Entropy of the four-colouring problem on a two-dimensional net with coordination 3 and 4

The infinite net has sites A, B, C and D in each cell (x,y). The bonds are A–C, A–C(0,−1), A–D, A–D(0,−1), B–B(0,1), B–C, B–D(−1,0) and their translates, where a bare letter means cell 0. Each site has one of the colours a, b, c, d, and δᵢⱼ is 1 for equal colours and 0 otherwise. The Boltzmann weight has a factor (1 − δᵢⱼ) for each bond. Z sums these weights on a box of N sites with free boundaries. Bound p = lim (ln Z)/N, the entropy per site.

Bounds are rounded outwards (lower ones down, upper ones up). Gaps and percentages come from the printed numbers.

Label sublattices by y mod 2, and give the states a, b, c, d independent probabilities (0, 1/2, 1/2, 0) on A; (0, 0, 1, 0) on B₀; (0, 1, 0, 0) on B₁; (1/2, 0, 0, 1/2) on C and D, which breaks no exclusion. No state has an entropy above p, so p ≥ 0.5198.

Order the sites by y, then x, then letter, and write the weight as a product of one factor W per site, which depends on that site and on a few earlier ones, its shield. Summing over the last site turns its W into a number R(shield), and so on backwards, so each site multiplies Z by between min R and max R. Moving a positive factor from some sites in one W to their translates in another leaves p unchanged, and can make R more even. Each site is numbered 0, and its shield 1, 2, … is the first k of its list, but always includes those before the semicolon, with which it interacts.
A: D(0,−1), C(0,−1); B(1,−1), D(−1,0), B(0,−1), C(1,−1), D(1,−1), C(−1,0)
B: D(−1,0), B(0,−1); A, C(−1,0), B(1,−1), B(−1,0), C(1,−1), D(1,−1)
C: B, A; B(1,−1), C(1,−1), D(1,−1), C(−1,0), D(−1,0), B(2,−1)
D: A; C, B(1,−1), B, C(1,−1), D(1,−1), B(2,−1), C(−1,0)
Shield states are listed up to permuting the colours. States that break an exclusion within the shield cannot occur, and are left out.

With nothing moved, only the sites that interact with site 0 matter.
A: W = (1 − δ₀₁)(1 − δ₀₂), so R(aa) = 3, R(ab) = 2.
B: W = (1 − δ₀₁)(1 − δ₀₂), so R(aa) = 3, R(ab) = 2.
C: W = (1 − δ₀₁)(1 − δ₀₂), so R(aa) = 3, R(ab) = 2.
D: W = (1 − δ₀₁), and R = 3 always.
Hence 2 × 2 × 2 × 3 ≤ e^(4p) ≤ 3 × 3 × 3 × 3, and 0.794 ≤ p ≤ 1.099.

At k = 2, move factors from 1,2 of A to 0,2 of D.
A: W = (1 − δ₀₁)(1 − δ₀₂) · (2/3)^δ₁₂, and R = 3×2/3 = 2 always.
B: W = (1 − δ₀₁)(1 − δ₀₂), so R(aa) = 3, R(ab) = 2.
C: W = (1 − δ₀₁)(1 − δ₀₂), so R(aa) = 3, R(ab) = 2.
D: With the exclusion already obeyed on 1–2, W = (1 − δ₀₁) · (3/2)^δ₀₂, and R = 3/2 + 2 = 7/2 always.
Hence 2 × 2 × 2 × 7/2 ≤ e^(4p) ≤ 2 × 3 × 3 × 7/2, and 0.833 ≤ p ≤ 1.036.

At k = 3, move factors from 1,2 of A to 0,2 of D; 1,2 of B to 0,3 of D; 1,2 of C to 0,3 of B; 1,3 of D to 0,3 of A and 2,3 of D to 0,3 of C.
A: With the exclusion already obeyed on 1–3, W = (1 − δ₀₁)(1 − δ₀₂) · (9/13)^δ₁₂ · (9/10)^δ₀₃, so R(aab) = 81/130 + 2×9/13 = 261/130, R(abb) = 2, R(abc) = 9/10 + 1 = 19/10.
B: W = (1 − δ₀₁)(1 − δ₀₂) · (5/7)^δ₁₂ · (3/2)^δ₀₃, so R(aaa) = 3×5/7 = 15/7, R(aab) = R(abc) = 15/14 + 2×5/7 = 5/2, R(aba) = R(abb) = 2.
C: W = (1 − δ₀₁)(1 − δ₀₂) · (2/3)^δ₁₂ · (21/20)^δ₀₃, so R(aaa) = R(aba) = R(abb) = 3×2/3 = 2, R(aab) = 7/10 + 2×2/3 = 61/30, R(abc) = 21/20 + 1 = 41/20.
D: With the exclusion already obeyed on 1–2, W = (1 − δ₀₁) · (13/9)^δ₀₂ · (7/5)^δ₀₃ · (10/9)^δ₁₃ · (20/21)^δ₂₃, so R(aba) = 130/81 + 2×10/9 = 310/81, R(abb) = 52/27 + 2×20/21 = 724/189, R(abc) = 13/9 + 7/5 + 1 = 173/45.
Hence 19/10 × 2 × 2 × 310/81 ≤ e^(4p) ≤ 261/130 × 5/2 × 41/20 × 173/45, and 0.842 ≤ p ≤ 0.920.

At k = 4, move factors from 2,3 of A to 4,0 of B; 1,2 of A to 0,2 of D; 2,4 of B to 3,0 of C; 1,2 of B to 0,3 of D; 1,4 of B to 0,2 of D; 1,2 of C to 0,3 of B; 1,3 of D to 0,3 of A and 2,3 of D to 0,3 of C.
A: With the exclusion already obeyed on 1–3, W = (1 − δ₀₁)(1 − δ₀₂) · (16/17)^δ₂₃ · (15/23)^δ₁₂ · (23/26)^δ₀₃, so R(aaba) = R(aabb) = R(aabc) = 15/26 + 2×15/23 = 1125/598, R(abba) = R(abbb) = R(abbc) = 2×16/17 = 32/17, and otherwise R = 49/26.
B: W = (1 − δ₀₁)(1 − δ₀₂) · (17/16)^δ₀₄ · (28/27)^(δ₁₄ + δ₂₄) · (11/16)^δ₁₂ · (3/2)^δ₀₃, so R(aaaa) = 2.218, R(aaab) = 2.105, R(aaba) = 2.588, R(aabb) = 2.471, R(aabc) = 2.449, R(abac) = R(abbc) = 1.063 + 1 = 2.063, R(abca) = R(abcb) = 2.593, R(abcc) = 1.594 + 1 = 2.594, R(abcd) = 2.563, and otherwise R = 2.074.
C: With the exclusion already obeyed on 3–4, W = (1 − δ₀₁)(1 − δ₀₂) · (27/28)^δ₀₃ · (2/3)^δ₁₂ · (19/18)^δ₀₃, so R(aaba) = R(aabc) = 19/28 + 2×2/3 = 169/84, R(abca) = R(abcb) = R(abcd) = 57/56 + 1 = 113/56, and otherwise R = 2.
D: With the exclusion already obeyed on 1–2 and 2–4, W = (1 − δ₀₁) · (23/15)^δ₀₂ · (16/11)^δ₀₃ · (27/28)^δ₀₂ · (26/23)^δ₁₃ · (18/19)^δ₂₃, so R(abaa) = R(abac) = 1.6714 + 2×1.1304 ≈ 3.932, R(abba) = R(abbc) = 2.0375 + 2×0.9474 ≈ 3.932, R(abca) = R(abcc) = R(abcd) = 1.4786 + 1.4545 + 1 ≈ 3.933.
Hence, rounding outwards, 1125/598 × 2.062 × 2 × 3.932 ≤ e^(4p) ≤ 49/26 × 2.594 × 113/56 × 3.934, and 0.854 ≤ p ≤ 0.915.

Next, arbitrary moved factors are optimized for each side separately, the lower one by a local search. The upper bound is then the Markov entropy decomposition, which replaces the entropy per site by that of a site given its shield. Gaps are relative to Δ ≈ 0.886, the midpoint of the best bounds.
k | shield states | p ≥ | p ≤ | gap/Δ | time
1 | 7 | 0.794 | 1.099 | 34% | 0.05 s
2 | 7 | 0.833 | 1.036 | 23% | 0.04 s
3 | 16 | 0.852 | 0.917 | 7.3% | 0.05 s
4 | 42 | 0.856 | 0.912 | 6.3% | 0.07 s
5 | 132 | 0.877 | 0.897 | 2.3% | 0.1 s
6 | 420 | 0.8816 | 0.8904 | 0.99% | 0.2 s
7 | 1,294 | 0.8839 | 0.8883 | 0.50% | 0.3 s
8 | 4,740 | 0.8849 | 0.8874 | 0.28% | 8 s

The Bethe approximation, 0.8829, lies 0.23% of Δ below the best lower bound. At k = 6, the upper bound is 1.099 with nothing moved, no better with one-site factors, 0.9012 with pairs, 0.8916 with triples and 0.8904 with four-site factors, as with all factors.